Sums of squares for the gap of a qubit chain with a matrix-product ground state

On an infinite chain with the states |0⟩, |1⟩, Ω has amplitudes ⋯A(s₁)A(s₂)⋯, where
A(0) = [[1,0], [1,−1]]
A(1) = [[1,1], [−1,0]]
In H = Σhᵢ, each h projects 3 adjacent sites on the kernel of their density matrix in Ω. Bound the bulk gap Δ.

All bounds are rounded outwards (lower ones down, upper ones up). The percentage width comes from the printed bounds, as does the percentage after “at least”, which is rounded down.

The entries of A(s₁)A(s₂)A(s₃) give the 3-site states that occur in Ω:
(1,1): |000⟩ + |001⟩ + 2|010⟩ + |100⟩ + 3|101⟩ + |110⟩ − |111⟩
(1,2): |001⟩ − |010⟩ + |011⟩ + |100⟩ + 2|101⟩ − |110⟩
(2,1): |000⟩ − |001⟩ + 3|010⟩ + |011⟩ − |100⟩ − |101⟩ − 2|110⟩
(2,2): −|000⟩ − |010⟩ + 2|011⟩ − |101⟩ + |110⟩ − |111⟩
They span 4 of 8 dimensions. Products of length 2 span all 2×2 matrices and 3 sites have exactly 4 zero-energy states. So on any longer stretch those differ only by their end indices, and Ω is the infinite chain's only one. The range of h is the orthogonal complement, spanned by these vectors:
|001⟩ − |100⟩
|000⟩ + |001⟩ + |100⟩ − |101⟩
2|000⟩ − |001⟩ − |010⟩ − |111⟩
|000⟩ + |011⟩ + |110⟩ + 2|111⟩

The transfer map E(X) = ΣA(s)XA(s)ᵀ is [[2,1,1,1], [0,−1,−1,0], [0,−1,−1,0], [2,−1,−1,1]] on X₁₁,X₁₂,X₂₁,X₂₂. From (x + 2)x²(x − 3) = 0 its top eigenvalue is λ = 3, with left eigenvector L = [[10,1], [1,5]] and right R = diag(1, 1). The next in modulus is −2, so the correlation length is 2.47.

One site has density matrix [[22,4], [4,23]]/45. A single mode Σₓe^(ikx)(Oₓ − ⟨O⟩)Ω is orthogonal to Ω, so Δ is at most its energy f/S, where f and S are the Fourier sums over all x of ⟨O₀†HOₓ⟩ and of the connected Cₓ = ⟨O₀†Oₓ⟩. Cₓ and S come from unrounded values. Leaving out each O that repeats a bound:
O | ⟨O⟩ | C₀, C₁, C₂ | f | k | S | Δ ≤
|0⟩⟨0| | 22/45 | 506/2025, −259/2025, 196/2025 | 0.2094 − (28/3033) cos k + 0.01313 cos 2k | π | 88/81 | 0.214
|0⟩⟨1| | 4/45 | 0.503, 14/2025, 49/2025 | 1.1412 + 0.17910 cos k − 0.0037953 cos 2k | π | 257/405 | 1.52
|1⟩⟨0| | 4/45 | 974/2025, 14/2025, 49/2025 | 0.741 + 0.272 cos k + 0.0134 cos 2k | π | 248/405 | 0.788
Optimizing a plane wave of one tensor B that replaces the A's on 1, 2, 3, 4, 5, 6 sites (4, 8, 16, 32, 64, 128 parameters, 0.1 s) gives Δ ≤ 0.05732, 0.05711, 0.05708, 0.05707, 0.05706, 0.05706 at k = π.

A short certificate, checked exactly, is M = 0.146{h₁,h₂} + 0.354{h₂,h₃} + 0.354{h₃,h₄} + 0.146{h₄,h₅} + 0.25{h₁,h₃} + 0.45{h₂,h₄} + 0.3{h₃,h₅} + 0.5{h₁,h₄} + 0.5{h₂,h₅} + {h₁,h₅} + 0.07h₁ + 0.245h₂ + 0.35h₃ + 0.245h₄ + 0.068h₅ ≥ 0, with h² = h. The anticommutators have total weight 1 at each distance up to 4, as in H², and farther terms commute and have products ≥ 0. So the translates of M add up to at most H² − 0.022H, and Δ ≥ 0.022.

Lower bounds. Let εₘ be the least nonzero level of m consecutive terms with open ends. Terms more than 2 apart commute, so their products are ≥ 0, and ‖h‖ ≤ 1. Squaring the block and adding its translates, as Knabe did, then gives Δ ≥ (mεₘ − 2²)/(m − 2), which no length below makes positive. More flexibly, a semidefinite program makes Σᵢⱼhᵢhⱼ/(m − |i − j|) − γΣhᵢ/m + Y⊗1 − 1⊗Y ≥ 0 on the block, where Y acts on the excited states of m − 1 terms, within each class of strings that they connect. Over all translates Y cancels and only distant products are missing, so H² ≥ γH and Δ ≥ γ.
m | largest matrix | εₘ ≥ | unknowns in Y | γ | seconds
3 | 32 | 0.2041 | 78 | 0.0521 | 0.03
4 | 64 | 0.1490 | 406 | 0.0555 | 0.1
5 | 128 | 0.1306 | 1830 | 0.05643 | 2
6 | 256 | 0.1099 | – | not run | 0.03
7 | 512 | 0.1007 | – | not run | 0.2

What mattered at m = 5. Each version of that inequality is limited by a worst block state (uncertified), whose products at distance 0, 1, … add up to about the best γ, in units of its energy. With Y = 0 it has 12, 26, 24, 26, 12% of its energy on successive terms, whereas Y forces equal shares.
version | products by distance | γ
Y = 0 | 1.000, −1.121, 0.047, 0.001, 0.0001 | none
no products beyond distance 2 | 1.0000, −0.9713, 0.0264 | 0.0551
full | 1.0000, −0.9709, 0.0264, 0.0009, 0.0001 | 0.05643

So 0.05643 ≤ Δ ≤ 0.05706, a width of 1.1% of the upper bound. The level ε₇ exceeds Δ by at least 76%. A ring of 14 sites has gap 0.0571 (uncertified), but these bounds are for the infinite chain.